Free fermions in disguise: an open chain of seven spins with multi-spin terms

Each site has a spin ½ with Pauli matrices X, Y, Z, and a string is a product of these. Enclose the lowest eigenvalue E₀ of
  (a) H = −X₁ − 2Z₁X₂ − Z₂X₃ − 2Z₃X₄ − 2Z₃Z₄X₅ − Z₃Z₄Z₅X₆ − Z₄Z₅Z₆X₇
  (b) H = −2X₁ − 3Z₁X₂ − 3Z₂X₃ − Z₃X₄ − Z₃Z₄X₅ − Z₃Z₄Z₅X₆ − 2Z₄Z₅Z₆X₇
  (c) H = −2X₁ − Z₁X₂ − Z₂X₃ − Z₃X₄ − Z₃Z₄X₅ − 2Z₃Z₄Z₅X₆ − 2Z₄Z₅Z₆X₇
  (d) H = −X₁ − Z₁X₂ − 2Z₂X₃ − 2Z₃X₄ − Z₃Z₄X₅ − 2Z₃Z₄Z₅X₆ − 2Z₄Z₅Z₆X₇

Bounds, including intermediate ones, are rounded outwards (lower ones down, upper ones up). Percentages come from the rounded numbers as printed.

(a) A sum Σ aP of mutually anticommuting strings squares to Σ a², so it is at least −√(Σ a²). Splitting the terms into such groups,
  −2Z₁X₂ − Z₂X₃ ≥ −√(4 + 1) = −√5
  −2Z₃X₄ − 2Z₃Z₄X₅ − Z₃Z₄Z₅X₆ − Z₄Z₅Z₆X₇ ≥ −√(4 + 4 + 1 + 1) = −√10
  −X₁ ≥ −1
and E₀ ≥ −1 − √5 − √10 ≥ −6.3984.

Among earlier terms, the j-th anticommutes with just those from number k on, where k = 1, 2, 3, 3, 3, 4 for j = 2 to 7. As k never falls, the anticommutation graph is a unit interval graph, with no claw and no chordless cycle beyond triangles. By the theorem of Fendley and of Elman, Chapman and Flammia, the levels are then all the sums Σ ±ε, where the 1/ε² are the roots of Q(u), the sum over commuting subsets of terms of Π(−u·coefficient²). Let Qⱼ be Q for the first j terms. A subset either omits the j-th term or omits its neighbours. From Q₀ = 1,
  Q₁ = Q₀ − uQ₀ = 1 − u
  Q₂ = Q₁ − 4uQ₀ = 1 − 5u
  Q₃ = Q₂ − uQ₁ = 1 − 6u + u²
  Q₄ = Q₃ − 4uQ₂ = 1 − 10u + 21u²
  Q₅ = Q₄ − 4uQ₂ = 1 − 14u + 41u²
  Q₆ = Q₅ − uQ₂ = 1 − 15u + 46u²
  Q₇ = Q₆ − uQ₃ = 1 − 16u + 52u² − u³
So x = ε² is a root of x³ − 16x² + 52x − 1:
  0.13 < ε < 0.14, where it goes from about −0.13 to 0.013
  2.12 < ε < 2.13, where it goes from about 0.30 to −1.0
  3.38 < ε < 3.39, where it goes from about −4.1 to 1.2

Hence E₀ ≥ −0.14 − 2.13 − 3.39 = −5.66 and E₀ ≤ −5.630, with a gap of at least 0.26 to the next distinct level. Numerically (uncertified) E₀ ≈ −5.6491, so the first bound was 13% too low.

(b) Grouping the terms,
  −3Z₁X₂ − 3Z₂X₃ ≥ −√(9 + 9) = −3√2
  −Z₃X₄ − Z₃Z₄X₅ − Z₃Z₄Z₅X₆ − 2Z₄Z₅Z₆X₇ ≥ −√(1 + 1 + 1 + 4) = −√7
  −2X₁ ≥ −2
and E₀ ≥ −2 − 3√2 − √7 ≥ −8.8884.

From Q₀ = 1,
  Q₁ = Q₀ − 4uQ₀ = 1 − 4u
  Q₂ = Q₁ − 9uQ₀ = 1 − 13u
  Q₃ = Q₂ − 9uQ₁ = 1 − 22u + 36u²
  Q₄ = Q₃ − uQ₂ = 1 − 23u + 49u²
  Q₅ = Q₄ − uQ₂ = 1 − 24u + 62u²
  Q₆ = Q₅ − uQ₂ = 1 − 25u + 75u²
  Q₇ = Q₆ − 4uQ₃ = 1 − 29u + 163u² − 144u³
So x = ε² is a root of x³ − 29x² + 163x − 144:
  1.04 < ε < 1.05, where it goes from about −0.36 to 1.8
  2.46 < ε < 2.47, where it goes from about 2.0 to −1.9
  4.67 < ε < 4.68, where it goes from about −9.4 to 21

Hence E₀ ≥ −1.05 − 2.47 − 4.68 = −8.2 and E₀ ≤ −8.170, with a gap of at least 2.08 to the next distinct level. Numerically E₀ ≈ −8.1799, so the first bound was 8.7% too low.

(c) Grouping the terms,
  −2X₁ − Z₁X₂ ≥ −√(4 + 1) = −√5
  −Z₃X₄ − Z₃Z₄X₅ − 2Z₃Z₄Z₅X₆ − 2Z₄Z₅Z₆X₇ ≥ −√(1 + 1 + 4 + 4) = −√10
  −Z₂X₃ ≥ −1
and E₀ ≥ −1 − √5 − √10 ≥ −6.3984.

From Q₀ = 1,
  Q₁ = Q₀ − 4uQ₀ = 1 − 4u
  Q₂ = Q₁ − uQ₀ = 1 − 5u
  Q₃ = Q₂ − uQ₁ = 1 − 6u + 4u²
  Q₄ = Q₃ − uQ₂ = 1 − 7u + 9u²
  Q₅ = Q₄ − uQ₂ = 1 − 8u + 14u²
  Q₆ = Q₅ − 4uQ₂ = 1 − 12u + 34u²
  Q₇ = Q₆ − 4uQ₃ = 1 − 16u + 58u² − 16u³
So x = ε² is a root of x³ − 16x² + 58x − 16:
  0.54 < ε < 0.55, where it goes from about −0.42 to 0.11
  2.22 < ε < 2.23, where it goes from about 0.93 to −0.27
  3.27 < ε < 3.28, where it goes from about −2.6 to 1.3

Hence E₀ ≥ −0.55 − 2.23 − 3.28 = −6.06 and E₀ ≤ −6.030, with a gap of at least 1.08 to the next distinct level. Numerically E₀ ≈ −6.0524, so the first bound was 5.7% too low.

(d) Grouping the terms,
  −Z₁X₂ − 2Z₂X₃ ≥ −√(1 + 4) = −√5
  −2Z₃X₄ − Z₃Z₄X₅ − 2Z₃Z₄Z₅X₆ − 2Z₄Z₅Z₆X₇ ≥ −√(4 + 1 + 4 + 4) = −√13
  −X₁ ≥ −1
and E₀ ≥ −1 − √5 − √13 ≥ −6.8417.

From Q₀ = 1,
  Q₁ = Q₀ − uQ₀ = 1 − u
  Q₂ = Q₁ − uQ₀ = 1 − 2u
  Q₃ = Q₂ − 4uQ₁ = 1 − 6u + 4u²
  Q₄ = Q₃ − 4uQ₂ = 1 − 10u + 12u²
  Q₅ = Q₄ − uQ₂ = 1 − 11u + 14u²
  Q₆ = Q₅ − 4uQ₂ = 1 − 15u + 22u²
  Q₇ = Q₆ − 4uQ₃ = 1 − 19u + 46u² − 16u³
So x = ε² is a root of x³ − 19x² + 46x − 16:
  0.64 < ε < 0.65, where it goes from about −0.28 to 0.12
  1.53 < ε < 1.54, where it goes from about 0.39 to −0.43
  4.02 < ε < 4.03, where it goes from about −14 to 3.3

Hence E₀ ≥ −0.65 − 1.54 − 4.03 = −6.22 and E₀ ≤ −6.190, with a gap of at least 1.28 to the next distinct level. Numerically E₀ ≈ −6.2099, so the first bound was 10% too low.